Magnetization curves of an Ising model on the honeycomb lattice, with J₁ and J₄

The infinite honeycomb lattice consists of the integer points (x, y) with x − y not divisible by 3, with metric R² = x² + xy + y². Each site has a spin σ = ±1, and H = Σ J σᵢσⱼ, counting each pair once, with couplings labelled by symmetry class.

class | R² | example | pairs per site
1 | 1 | (1,0) to (0,1) | 3/2
4 | 7 | (−2,0) to (0,1) | 3

Bound the least energy per site E₀ at each magnetization M from 0 to 1, for (J₁, J₄) = (1, −1) and (−3, 1).

With spatial averages M = ⟨σ⟩ and C = ⟨σᵢσⱼ⟩, the energy per site is E = (3/2)J₁C₁ + 3J₄C₄. An inequality that holds in every state of a small cluster can be averaged over all the cluster's symmetry images. That makes it a linear constraint on these moments in any configuration, periodic or not. Below, a, b, c, … are the values on a cluster's sites, in order, and brackets give the classes of their pairs. Coexisting domains of two structures attain the chord between their points (M, E). Kanamori's method proves a chord to be E₀ by writing E minus the chord as a sum of nonnegative terms.

For (1, −1), E = (3/2)C₁ − 3C₄. A search of periodic cells suggests these structures, with moments (M, C₁, C₄):
I: σ = +1 only where x − y ≡ 1, 5 mod 9 (6-site cell); (−1/3, −1/3, 5/9); E = −13/6
II: σ = −1 only where x − y ≡ 1, 5 mod 9 (6-site cell); (1/3, −1/3, 5/9); E = −13/6
III: σ = +1 everywhere; (1, 1, 1); E = −3/2

On the 4-site cluster a (1,0), b (0,−2), c (−1,1), d (2,0) [da in class 1; ab, bc, cd in 4], one of a = b, b = c, c = d, d ≠ a must fail. Their failure rates obey 3(1 − C₄)/2 + (1 + C₁)/2 ≥ 1, or L₁ = 2 + C₁ − 3C₄ ≥ 0.
On the 8-site cluster a (0,−1), b (3,−1), c (−1,0), d (2,0), e (−1,1), f (0,1), g (0,2), k (1,2), add these lines, whose means follow the arrows:
  2(ce + ef + fg) + ac + bd + gk → 9C₁
  −(bf + bk + cg) − 2(ad + de + ek) → −9C₄
  3ae − 3df → 0, in a further class 2, with R² = 3
  2af − 2dg → 0, in a further class 3, with R² = 4
  ag − bg → 0, in a further class 5, with R² = 9
  be − ck → 0, in a further class 6, with R² = 12
  bc − ak → 0, in a further class 7, with R² = 13
Over 2⁸ states the least sum is −8, so L₂ = 8 + 9C₁ − 9C₄ ≥ 0.
Chord I–II is exact, as E + 13/6 = (3/4)L₁ + (1/12)L₂ ≥ 0.
On (1,0), (0,1) [in class 1], L₃ = ⟨(1−a)(1−b)⟩ = 1 − 2M + C₁ ≥ 0.
Chord II–III is exact, as E − (M − 5/2) = L₁ + (1/2)L₃ ≥ 0.

So in a field, with energy E − hM, M = 1/3 for 0 < h < 1 and M = 1 for h > 1. A linear program at fixed M also bounds E₀, starting from the range that the one-site moment leaves each term alone (Fréchet's inequalities). The table gives its bound at the M of II as larger clusters are admitted, and the gap there, relative to the 2 by which II beats a random arrangement with the same M, which has E = −1/6.

M | 1/3 | gap
each term alone (Fréchet) | −7/2 | 67%
plus L on ≤ 4 sites | −13/6 | 0
plus L on ≤ 8 sites | −13/6 | 0

For (−3, 1), E = −(9/2)C₁ + 3C₄. The candidates are:
IV: σ = −1 only where x + y ≡ 0, 1, 2 mod 6 (12-site cell); (0, 5/9, −1/3); E = −7/2
V: σ = −1 only at (0,−1), (1,−1), (−1,0), (1,0), (−1,1), (0,1), with periods (3,3), (−3,6) (18-site 3×3 cell); (1/3, 5/9, −1/3); E = −7/2
III: M = 1, E = −3/2

On the parallelogram a (2,0), b (1,0), c (0,1), d (−1,1) [ab, bc, cd in 1; da in 4], one of a = b, b = c, c = d, d ≠ a must fail. Their failure rates obey 3(1 − C₁)/2 + (1 + C₄)/2 ≥ 1, or L₄ = 2 − 3C₁ + C₄ ≥ 0.
On a (0,−1), b (1,−1), c (−1,0), d (1,0), e (2,0), f (−1,1), g (0,1), k (0,2), add:
  −3(bd + de + fg + gk) − 4(ab + ac + cf) → −24C₁
  6(ae + ck) + 4(bk + ef) → 20C₄
  4(af + bc) − (bg + df) − 3(dk + eg) → 0, in class 2
  4ek − 2(ag + cd) → 0, in class 3
Over 2⁸ states the least sum is −20, so L₅ = 5 − 6C₁ + 5C₄ ≥ 0.
Chord IV–V is exact, as E + 7/2 = (1/2)L₄ + (1/2)L₅ ≥ 0.
On (−2,0), (0,1) [in class 4], L₆ = ⟨(1−a)(1−b)⟩ = 1 − 2M + C₄ ≥ 0.
Chord V–III is exact, as E − (3M − 9/2) = (3/2)L₄ + (3/2)L₆ ≥ 0.
So M = 1/3 for 0 < h < 3 and M = 1 for h > 3. At M = 0 the linear program's bound, with Fréchet's inequalities always kept, drops from −7/2 to −39/10 without L₄ and −9/2 without L₅. No other single L matters there.

The searches whose results were kept took 0.4 s.